Consistent marginals for the spin-3/2 XY J₁–J₂ chain with single-ion anisotropy

Each site n ∈ ℤ has a spin Sₙ of length 3/2 (ħ = 1), and

H = Σₙ [SˣₙSˣₙ₊₁ + 0.25 SʸₙSʸₙ₊₁ − 2 SˣₙSˣₙ₊₂ − 0.5 SʸₙSʸₙ₊₂ − (Sᶻₙ)²].

Bound the ground-state energy per site, e, by requiring a cluster's density matrix to look translation invariant.

Gaps and percentages come from the printed, rounded numbers, unless stated otherwise.

On S₁S₂S₃, sharing each term equally among its copies gives

K = (1/2) (Sˣ₁Sˣ₂ + Sˣ₂Sˣ₃) + (1/8) (Sʸ₁Sʸ₂ + Sʸ₂Sʸ₃) − 2 Sˣ₁Sˣ₃ − (1/2) Sʸ₁Sʸ₃ − (1/3) [(Sᶻ₁)² + (Sᶻ₂)² + (Sᶻ₃)²],

whose translates add up to H. The sectors of K begin at −7.5828 for even parity of the number of steps down from all spins up and −7.5828 for odd. So e ≥ −7.5828 (bounds are verified and rounded outwards). Averaged over translations, the true state has the same reduced density matrix (marginal) on S₁S₂ and S₂S₃, and minimizing ⟨K⟩ under that condition raises the bound to −7.5679. To see what matters, each row below requires one more operator to have the same mean on all its copies in the cluster. Each was picked for its gain and simplicity, from up to 13 tried at that step.

operator | copies' means in the previous optimal density matrix | e ≥ | part of the full gain so far
(Sᶻₙ)² | 0.82, 0.94, 0.82 | −7.5727 | 68%
(Sˣₙ)² | 2.234, 2.243, 2.234 | −7.5680 | 99%

The multipliers of these conditions add terms that cancel between translates. Rounded, they give the certificate

K′ = 0.5 Sˣ₁Sˣ₂ + 0.5 Sˣ₂Sˣ₃ + 0.125 Sʸ₁Sʸ₂ + 0.125 Sʸ₂Sʸ₃ − 2 Sˣ₁Sˣ₃ − 0.5 Sʸ₁Sʸ₃ − 0.46 (Sᶻ₁)² − 0.08 (Sᶻ₂)² − 0.46 (Sᶻ₃)² − 0.34 (Sˣ₁)² + 0.68 (Sˣ₂)² − 0.34 (Sˣ₃)².

The sectors of K′ begin at −7.56814 for even parity and −7.56814 for odd. So e ≥ −7.5682. The last row's −7.5680 uses the multipliers before rounding, and the full −7.5679 uses all the conditions, in separate certificates.

On S₁…S₄, equal shares give −7.56654, and equal marginals on S₁S₂S₃ and S₂S₃S₄ give −7.56547.

operator | copies' means in the previous optimal density matrix | e ≥ | part of the full gain so far | lost if only this row is dropped (from unrounded values)
(Sᶻₙ)² | 0.851, 0.830, 0.830, 0.851 | −7.56598 | 52% | 34%
SᶻₙSᶻₙ₊₁ | −0.027, −0.024, −0.027 | −7.56598 | 52% | 46%
SʸₙSʸₙ₊₁(Sˣₙ₊₂)² | −0.051, −0.055 | −7.56564 | 84% | 46%
(Sᶻₙ)²Sʸₙ₊₁Sʸₙ₊₂ | −0.022, −0.015 | −7.56554 | 93% | 10%
SᶻₙSᶻₙ₊₁(Sᶻₙ₊₂)² | −0.013, −0.019 | −7.56550 | 97% | 5%
SʸₙSʸₙ₊₂ | 0.075, 0.079 | −7.56548 | 99% | 1%

Rounded, the multipliers of these conditions give

K″ = 0.33 Sˣ₁Sˣ₂ + 0.34 Sˣ₂Sˣ₃ + 0.33 Sˣ₃Sˣ₄ + 0.08 Sʸ₁Sʸ₂ + 0.09 Sʸ₂Sʸ₃ + 0.08 Sʸ₃Sʸ₄ − Sˣ₁Sˣ₃ − Sˣ₂Sˣ₄ − 0.26 Sʸ₁Sʸ₃ − 0.24 Sʸ₂Sʸ₄ − 0.23 (Sᶻ₁)² − 0.28 (Sᶻ₂)² − 0.27 (Sᶻ₃)² − 0.22 (Sᶻ₄)² − 0.36 Sᶻ₁Sᶻ₂ + 0.37 Sᶻ₂Sᶻ₃ − 0.01 Sᶻ₃Sᶻ₄ + 0.21 Sʸ₁Sʸ₂(Sˣ₃)² − 0.21 Sʸ₂Sʸ₃(Sˣ₄)² − 0.03 (Sᶻ₁)²Sʸ₂Sʸ₃ + 0.03 (Sᶻ₂)²Sʸ₃Sʸ₄ + 0.02 Sᶻ₁Sᶻ₂(Sᶻ₃)² − 0.02 Sᶻ₂Sᶻ₃(Sᶻ₄)².

The sectors of K″ begin at −7.56550 for even parity and −7.56546 for odd. So e ≥ −7.56550. The last row's −7.56548 uses the multipliers before rounding, and the full −7.56547 uses all the conditions, in separate certificates.

Matrix-product states of bond dimension χ give e ≤ −7.550 (χ = 2) and −7.554 (χ = 4 to 32). The best product state found has −7.5441, so the correlation energy is about 0.0099. The table's three lower bounds impose no condition, equal means for the terms of H, and equal marginals. The gap from the third to −7.554 is given relative to the correlation energy.

cluster | states | no condition | terms of H | marginals | gap | time
S₁S₂S₃ | 64 | −7.5828 | −7.5727 | −7.5679 | 140% | 0.3 s
S₁…S₄ | 256 | −7.56654 | −7.5656 | −7.56547 | 116% | 0.6 s

Hence −7.56547 ≤ e ≤ −7.554. The lower bound comes from the marginals on S₁…S₄, by a separate certificate that is not printed. On S₁…S₄, operators outside H close 1% of the gap left at −7.5656.

uncertified mean | optimum on 3 spins | on 4 | trial state
SˣₙSˣₙ₊₁ | −2.225 | −2.225 | −2.231
SʸₙSʸₙ₊₁ | −0.040 | −0.021 | −0.017
SˣₙSˣₙ₊₂ | 2.227 | 2.229 | 2.231
SʸₙSʸₙ₊₂ | 0.078 | 0.077 | 0.033
(Sᶻₙ)² | 0.839 | 0.839 | 0.840
(Sˣₙ)² | 2.237 | 2.238 | 2.242

The optimum has entropy 1.02 bits on S₁S₂S₃ but 1.06 on S₁S₂, a drop that no translation-invariant state can have. On S₁…S₄ the drop is 1.0 bits.

With coefficient g on O = (Sᶻₙ)², equal marginals within S₁S₂S₃ and freshly optimized trial states with χ ≤ 16 give:

g | e ≥ | e ≤ | product state | gap | ⟨O⟩ at the optimum | in the trial state
−0.25 | −6.966 | −6.951 | −6.940 | 136% | 0.769 | 0.770
−0.5 | −7.161 | −7.146 | −7.136 | 150% | 0.791 | 0.792
−1 | −7.5679 | −7.554 | −7.5441 | 140% | 0.839 | 0.840
−1.5 | −8.0004 | −7.9868 | −7.9771 | 140% | 0.892 | 0.891
−2 | −8.4606 | −8.4464 | −8.4369 | 149% | 0.950 | 0.948